Temple's bound for H₄³⁺ as a trigonal pyramid

Nuclei 1–3 (charge 1) are at height z = 0, 2.4 from the z axis, at azimuths 0°, 120° and 240°; nucleus 4 (charge 1) is at (0,0,3.2). They are held fixed. An electron in ℝ³, at distances r₁, …, r₄ from them, has H = −½Δ − 1/r₁ − 1/r₂ − 1/r₃ − 1/r₄ in atomic units. We enclose its ground energy E from a trial function's mean ⟨H⟩ and variance σ².

Bounds are rounded outwards (lower ones down, upper ones up), and gaps come from the printed numbers. Each basis's ⟨H⟩ and Eckart's numerator are rounded up, and ρ and Eckart's denominator down.

The point group C₃v makes the sites within {1–3} equivalent. The distances, which the sums use unrounded, are
site | to 1 | to 2 | to 3 | to 4 | others' charge/distance, summed | ⟨H⟩ in its 1s orbital
1 | 0 | 4.16 | 4.16 | 4 | 0.731 | −1.23
4 | 4 | 4 | 4 | 0 | 0.750 | −1.25

The ground state has no node, so the group leaves it unchanged, and all trial functions below are invariant too. If ρ is at most the next level of that symmetry, then ⟨(H−E)(H−ρ)⟩ ≥ 0, so E ≥ ⟨H⟩ − σ²/(ρ − ⟨H⟩) once ⟨H⟩ < ρ. Birman–Schwinger with N Sturmian shells on each of the 4 sites and a bounded tail certifies these floors under the first three such levels:
N | lowest | second | third | time
2 | −2.02 | −2.00 | −1.27 | 20 ms
4 | −1.46 | −1.33 | −0.893 | 10 ms
6 | −1.41 | −1.23 | −0.781 | 30 ms
8 | −1.40 | −1.21 | −0.770 | 60 ms
12 | −1.39 | −1.20 | −0.766 | 0.3 s
17 | −1.385 | −1.192 | −0.7643 | 3.2 s
So take ρ = −1.2.

As a first trial function u, add up
8e^(−0.3rᵢ²) + 7e^(−2rᵢ²) for i = 1–3;
10e^(−0.3r₄²) + 9e^(−2r₄²).
With T = −½Δ and V = T − H, normalized u has ⟨T⟩ = 0.445, ⟨V⟩ = 1.770, ‖Tu‖² = 0.783, 2⟨Tu,Vu⟩ = 2.672 and ⟨V²⟩ = 3.940. So ⟨H⟩ is in [−1.326, −1.325] and σ² = ‖Hu‖² − ⟨H⟩² ≈ 0.783 − 2.672 + 3.940 − 1.757, from unrounded integrals, is at most 0.295, which gives E ≥ −1.326 − 0.295/0.125 ≥ −3.69.

Now give each site Gaussians with exponents 0.015×2.5ʲ, j = 0–31 for s, 1–10 for p, 1–6 for d and 2–4 for f, and keep their combinations of that symmetry; the interval integrals take 2.4 s. Temple uses the Ritz vector, and Lehmann's bound is Temple's maximized over the basis, which grows in j or in angular momentum, whichever gives the smaller σ². The split is the percentage of σ² within 0.15 of a site, from 0.15 to 1.5, and beyond 1.5 (uncertified).
basis | size | ⟨H⟩ | σ² ≤ | split | Temple | Lehmann | its gap/(−E)
s, j≤3 | 8 | −1.291 | 0.218 | 33/50/17 | −3.69 | −3.50 | 160%
sp, j≤3 | 17 | −1.336 | 0.168 | 39/52/9 | −2.58 | −2.40 | 77%
sp, j≤6 | 32 | −1.379 | 0.157 | 85/13/2 | −2.26 | −2.01 | 46%
sp, j≤10 | 52 | −1.381 | 0.0368 | 90/3/7 | −1.59 | −1.56 | 13%
sp, j≤15 | 62 | −1.3812 | 0.00722 | 48/14/38 | −1.422 | −1.417 | 2.6%
spd, j≤15 | 86 | −1.3833 | 0.00366 | 93/1/6 | −1.404 | −1.403 | 1.4%
spd, j≤20 | 96 | −1.38336 | 0.000617 | 57/6/37 | −1.3868 | −1.3866 | 0.23%
spd, j≤25 | 106 | −1.38336 | 0.000303 | 13/12/75 | −1.3851 | −1.3849 | 0.11%
spdf, j≤25 | 124 | −1.383475 | 5.68×10⁻⁵ | 62/7/31 | −1.38379 | −1.38377 | 0.021%
spdf, j≤31 | 136 | −1.383475 | 2.42×10⁻⁵ | 11/17/72 | −1.38361 | −1.38359 | 0.0083%
In the last row Temple's bound is 2.42×10⁻⁵/0.183 ≈ 0.00013 under ⟨H⟩, and beats the Sturmian floor −1.385.

Raising the top exponent from 13970 to 1.4×10⁶ divides σ² by 5.9 and lifts Temple's bound by 0.017, while the unrounded ⟨H⟩ moves by 9×10⁻⁹. A missing cusp costs variance in proportion to (charge × ψ)² at the site. The best ψ has |ψ| = 0.23 at {1–3} and |ψ| = 0.27 at {4}, which, counting every site, predicts shares of 69% and 31%; within 0.15 of the sites, the row spd, j≤15 has 68% and 32%.

Leaving out some of the 136 functions moves the two unrounded bounds as follows:
left out | ⟨H⟩ rises by | Lehmann falls by
j>10 | 8.6×10⁻⁶ | 0.15
exponents up to 0.0375 | 6.5×10⁻⁷ | 5.9×10⁻⁶
p | 0.0094 | 0.056
d | 0.0015 | 0.012
f | 0.00012 | 0.0011
those on {1–3} | 0.048 | 0.039
those on {4} | 0.017 | 0.0077

The second level's floor from N = 2, −2.00, is under E itself and can't serve as ρ. With ρ = −1.33 from N = 4, Temple's last gap would be 0.00045 in place of 0.00013. Lehmann's method with two levels under ρ = −0.765 gives E ≥ −1.38351. Its floor for the second level of this symmetry, with the second Ritz value, puts that level in [−1.189735, −1.189700], which is [0.193740, 0.193810] above E. By Eckart's inequality, at most (⟨H⟩ − E)/(ρ − E) ≤ 3.5×10⁻⁵/0.183 ≤ 0.00020 of the last Ritz vector's squared norm lies outside the true state. Altogether −1.38351 ≤ E ≤ −1.383475.